Closed-walk bounds for the Γ-matrix Kitaev model on a five-coordinated tetragonal net, K = (3, 3, 1)

Spins 3/2, each with five anticommuting Hermitian matrices Γ that square to 1, sit on an infinite five-coordinated tetragonal net. Its 3D cell has four sites (A1 to A4), and A4(−1,0,−1) is A4 shifted by (−1,0,−1) cells. Each cell's ten bonds form three symmetry classes:
class 1, K₁ = 3: A1–A2, A1–A3, A2–A4(−1,0,−1), A3–A4 (making chains)
class 2, K₂ = 3: A1–A4(−1,0,0), A2–A3(0,1,0) (making dimers)
class 3, K₃ = 1: A1–A4(−1,1,0), A1–A4(0,1,1), A2–A3(1,1,0), A2–A3(0,1,−1) (making chains)
A site uses a different Γ for each of its bonds in H = Σ K ΓᵢΓⱼ. Bound the ground-state energy per site, e, without assuming a flux sector.

Bounds are rounded outwards (lower ones down, upper ones up). Gaps come from the printed bounds.

Kitaev's mapping turns H into free Majorana fermions with conserved bond signs uᵢⱼ = −uⱼᵢ = ±1. For the best signs, e = −⟨|ε|⟩/2, averaged over the eigenvalues ε of Mᵢⱼ = iKuᵢⱼ. Row sums show |ε| ≤ 11. The moments μₙ = ⟨εⁿ⟩ count closed walks, and odd loops cancel against their reverses. Let w₁, w₂, w₃, w₄ be the mean product of iu around these loops, from −1 (π flux) to 1:
w₁: A1–A2–A3(1,1,0)–A2(1,0,1)–A4–A3, four hexagons a cell
w₂: A1–A2–A3(0,1,0)–A2(−1,0,0)–A3(−1,1,0)–A4(−1,1,0), four hexagons a cell
w₃: A1–A3–A2(0,−1,1)–A3(1,0,1)–A1(1,0,1)–A4(0,1,1), four hexagons a cell
w₄: A2–A3(0,1,0)–A2(0,0,1)–A3(1,1,1)–A2(1,0,1)–A3(1,1,0), two hexagons a cell
With ΣK² = 29 at A1,
  μ₂ = 29
  μ₄ = 1437
  μ₆ = 83693 + 972w₁ + 972w₂ + 108w₃ + 54w₄
  μ₈ = 5290045 + 176256w₁ + 176256w₂ + 21888w₃ + 10944w₄ + 106920v
where −1 ≤ v ≤ 1 averages the 58 further loops a cell that 8 steps can trace.

Cauchy–Schwarz gives e ≥ −√μ₂/2 ≥ −2.6926. An even polynomial that touches t = |ε| from above at 3 and 8 uses more:
  83520 + 13465t² − 170t⁴ + t⁶ − 63888t = (t − 3)²(t − 8)²(145 + 22t + t²) ≥ 0.
Averaging gives 63888⟨|ε|⟩ ≤ 313408 + 972w₁ + 972w₂ + 108w₃ + 54w₄, which is at most 315514, at w₁ = 1, w₂ = 1, w₃ = 1 and w₄ = 1. So e ≥ −157757/63888 > −2.4693.

For a trial sector, take u = 1 along each bond as listed, but −1 on A1–A2, A1–A4(−1,1,0), A2–A3(0,1,−1), A1(0,0,1)–A2(0,0,1), A1(0,0,1)–A4(0,1,2) and A2(0,0,1)–A3(1,1,1), repeated by (1,1,0), (1,0,1) and (0,1,1). Then w₁ = 1, w₂ = 0, w₃ = 1 and w₄ = 1, and this sector has μ₄ = 1437 and μ₆ = 84827. Hölder's inequality gives e ≤ −√(μ₂³/μ₄)/2 ≤ −2.0598, and polynomials under |ε| of degree 8 and 32 give −2.2548 and −2.3896. An uncertified band sum is −2.3970.

Any even polynomial above |ε| on [0, 11] bounds e from below once every loop is given its worst flux. A linear program picks one of each degree, and Sturm's theorem checks it. The last two columns describe the uncertified optimum, and like the gap they use the loop relations.
degree | loop types | e ≥ | with loop relations | relative gap to −2.3896 | touches at t | w₁, w₂, w₃, w₄
2 | 0 | −2.6926 | −2.6926 | 13% | 5.4 | –
4 | 0 | −2.5786 | −2.5786 | 7.9% | 4.7, 11.0 | –
6 | 4 | −2.4658 | −2.4658 | 3.2% | 3.4, 7.9 | 1, 1, 1, 1
8 | 20 | −2.4534 | −2.4496 | 2.5% | 3.1, 7.6, 11.0 | 1, 1, 1, 1
10 | 184 | −2.4439 | −2.4215 | 1.3% | 2.5, 6.5, 8.7 | 0.51, 0.32, 0.41, 0.41
The 3524 loop relations at degree 10 are among the linear inequalities that follow when two loops' signs fix that of a third.

The best lower bound is the table's entry for degree 10 with loop relations, from a separate polynomial that isn't printed. So −2.4215 ≤ e ≤ −2.3896. The 0.0319 between the bounds is too wide for this energy argument to fix the sign of w₁, w₂ or w₃. Only w₁, w₂ and w₃ were tested in this way.